Euler–Rayleigh sums for a confined well in two dimensions

(a) A particle in two dimensions is kept in r < 1, with ∂ψ/∂n = −2ψ at r = 1. It has H = p² − λv, with ħ = 1 and v = (1 − r)²/r. Enclose the coupling λ₁ above which it has a negative level. Also bound the next such coupling λ₂ with the same symmetry.
(b) Enclose the coupling λ₁ above which it has a negative level with angular momentum ℓ = 1. The rest is as in (a).
(c) Enclose the coupling λ₁ above which it has a negative level with angular momentum ℓ = 2. The rest is as in (a).

Bounds are rounded outwards (lower ones down, upper ones up). Gaps and percentages come from the rounded numbers as printed.

(a) The lowest state f is radial. Here ∇²f = f″ + f′/r, with weight r. The wall sets f′(1) = −2f(1). The regular solution of −∇²f = λvf is Σ(−λ)ᵏfₖ, with f₀ = 1, and each rⁿ in vfₖ puts rⁿ⁺²/((n + 2)²) into fₖ₊₁. With cₖ = fₖ(1) + fₖ′(1)/2, Σ(−λ)ᵏcₖ is entire of order ½ and equals Π(1 − λ/λⱼ). Newton's identities give sₖ = Σλⱼ⁻ᵏ, and sₖ^(−1/k) < λ₁ < sₖ₋₁/sₖ.

Order 1:
  f₁ = r − r²/2 + r³/9
  c₁ = 3/2 − 1 + 5/18 = 7/9
  s₁ = c₁ = 7/9
so λ₁ ≥ 1.285.

Order 2:
  f₂ = r²/4 − 5r³/18 + 19r⁴/144 − 13r⁵/450 + r⁶/324
  c₂ = 1/2 − 25/36 + 19/48 − 91/900 + 1/81 = 3649/32400
  s₂ = c₁s₁ − 2c₂ = 49/81 − 3649/16200 = 6151/16200
so λ₁ ≥ 1.622 and λ₁ ≤ 2.049.

Order 3:
  f₃ = r³/36 − 7r⁴/144 + 3r⁵/80 − 1027r⁶/64800 + 6247r⁷/1587600 − 71r⁸/129600 + r⁹/26244
  c₃ = 5/72 − 7/48 + 21/160 − 1027/16200 + 6247/352800 − 71/25920 + 11/52488 = 3417217/514382400
  s₃ = c₁s₂ − c₂s₁ + 3c₃ = 43057/145800 − 25543/291600 + 3417217/171460800 = 7806593/34292160
so λ₁ ≥ 1.6377 and λ₁ ≤ 1.6679.

So 1.6377 ≤ λ₁ ≤ 1.6679, a gap of 1.8% of λ₁ itself. Numerically (uncertified) λ₁ ≈ 1.63898. On the same scale the lower bounds 1.2850, 1.6220 and 1.6377 miss it by 22%, 1.0% and 0.078%, and the upper bounds 2.0490 and 1.6679 by 25% and 1.8%.

Removing the first term from s₂, which works best, gives λ₂ ≥ (6151/16200 − 1/1.6679²)^(−1/2) ≥ 7, against about 12.7 (uncertified).

(b) Writing ψ = re^(iθ)f(r) makes f a radial function in 4 dimensions, with ∇²f = f″ + 3f′/r and weight r³. The wall sets f′(1) = −3f(1). The regular solution of −∇²f = λvf is Σ(−λ)ᵏfₖ, with f₀ = 1, and each rⁿ in vfₖ puts rⁿ⁺²/((n + 2)(n + 4)) into fₖ₊₁. With cₖ = fₖ(1) + fₖ′(1)/3, Σ(−λ)ᵏcₖ is entire of order ½ and equals Π(1 − λ/λⱼ).

Order 1:
  f₁ = r/3 − r²/4 + r³/15
  c₁ = 4/9 − 5/12 + 2/15 = 29/180
  s₁ = c₁ = 29/180
so λ₁ ≥ 6.2.

Order 2:
  f₂ = r²/24 − 11r³/180 + 3r⁴/80 − 23r⁵/2100 + r⁶/720
  c₂ = 5/72 − 11/90 + 7/80 − 46/1575 + 1/240 = 61/6300
  s₂ = c₁s₁ − 2c₂ = 841/32400 − 61/3150 = 299/45360
so λ₁ ≥ 12.3 and λ₁ ≤ 24.5.

Order 3:
  f₃ = r³/360 − 13r⁴/2160 + 29r⁵/5040 − 1853r⁶/604800 + 383r⁷/396900 − 173r⁸/1008000 + r⁹/71280
  c₃ = 1/180 − 91/6480 + 29/1890 − 1853/201600 + 383/119070 − 1903/3024000 + 1/17820 = 322943/1047816000
  s₃ = c₁s₂ − c₂s₁ + 3c₃ = 8671/8164800 − 1769/1134000 + 322943/349272000 = 670577/1571724000
so λ₁ ≥ 13.28 and λ₁ ≤ 15.45.

So 13.28 ≤ λ₁ ≤ 15.45, a gap of 16% of λ₁ itself. Numerically (uncertified) λ₁ ≈ 13.565. On the same scale the lower bounds 6.20, 12.30 and 13.28 miss it by 54%, 9.3% and 2.1%, and the upper bounds 24.50 and 15.45 by 81% and 14%.

Removing the first term from s₂, which works best, gives λ₂ ≥ (299/45360 − 1/15.45²)^(−1/2) ≥ 20.4, against about 35.8 (uncertified).

(c) Writing ψ = r²e^(2iθ)f(r) makes f a radial function in 6 dimensions, with ∇²f = f″ + 5f′/r and weight r⁵. The wall sets f′(1) = −4f(1). The regular solution of −∇²f = λvf is Σ(−λ)ᵏfₖ, with f₀ = 1, and each rⁿ in vfₖ puts rⁿ⁺²/((n + 2)(n + 6)) into fₖ₊₁. With cₖ = fₖ(1) + fₖ′(1)/4, Σ(−λ)ᵏcₖ is entire of order ½ and equals Π(1 − λ/λⱼ).

Order 1:
  f₁ = r/5 − r²/6 + r³/21
  c₁ = 1/4 − 1/4 + 1/12 = 1/12
  s₁ = c₁ = 1/12
so λ₁ ≥ 12.

Order 2:
  f₂ = r²/60 − 17r³/630 + 61r⁴/3360 − 11r⁵/1890 + r⁶/1260
  c₂ = 1/40 − 17/360 + 61/1680 − 11/840 + 1/504 = 1/336
  s₂ = c₁s₁ − 2c₂ = 1/144 − 1/168 = 1/1008
so λ₁ ≥ 31.7 and λ₁ ≤ 84.

Order 3:
  f₃ = r³/1260 − 19r⁴/10080 + 179r⁵/90720 − 209r⁶/181440 + 185r⁷/465696 − r⁸/12960 + r⁹/147420
  c₃ = 1/720 − 19/5040 + 179/40320 − 209/72576 + 185/169344 − 1/4320 + 1/45360 = 157/2540160
  s₃ = c₁s₂ − c₂s₁ + 3c₃ = 1/12096 − 1/4032 + 157/846720 = 17/846720
so λ₁ ≥ 36.7 and λ₁ ≤ 49.5.

So 36.7 ≤ λ₁ ≤ 49.5, a gap of 33% of λ₁ itself. Numerically (uncertified) λ₁ ≈ 39.25. On the same scale the lower bounds 12.0, 31.7 and 36.7 miss it by 69%, 19% and 6.5%, and the upper bounds 84.0 and 49.5 by 114% and 26%.

Removing the first term from s₃, which works best, gives λ₂ ≥ (17/846720 − 1/49.5³)^(−1/3) ≥ 43.8, against about 72.8 (uncertified).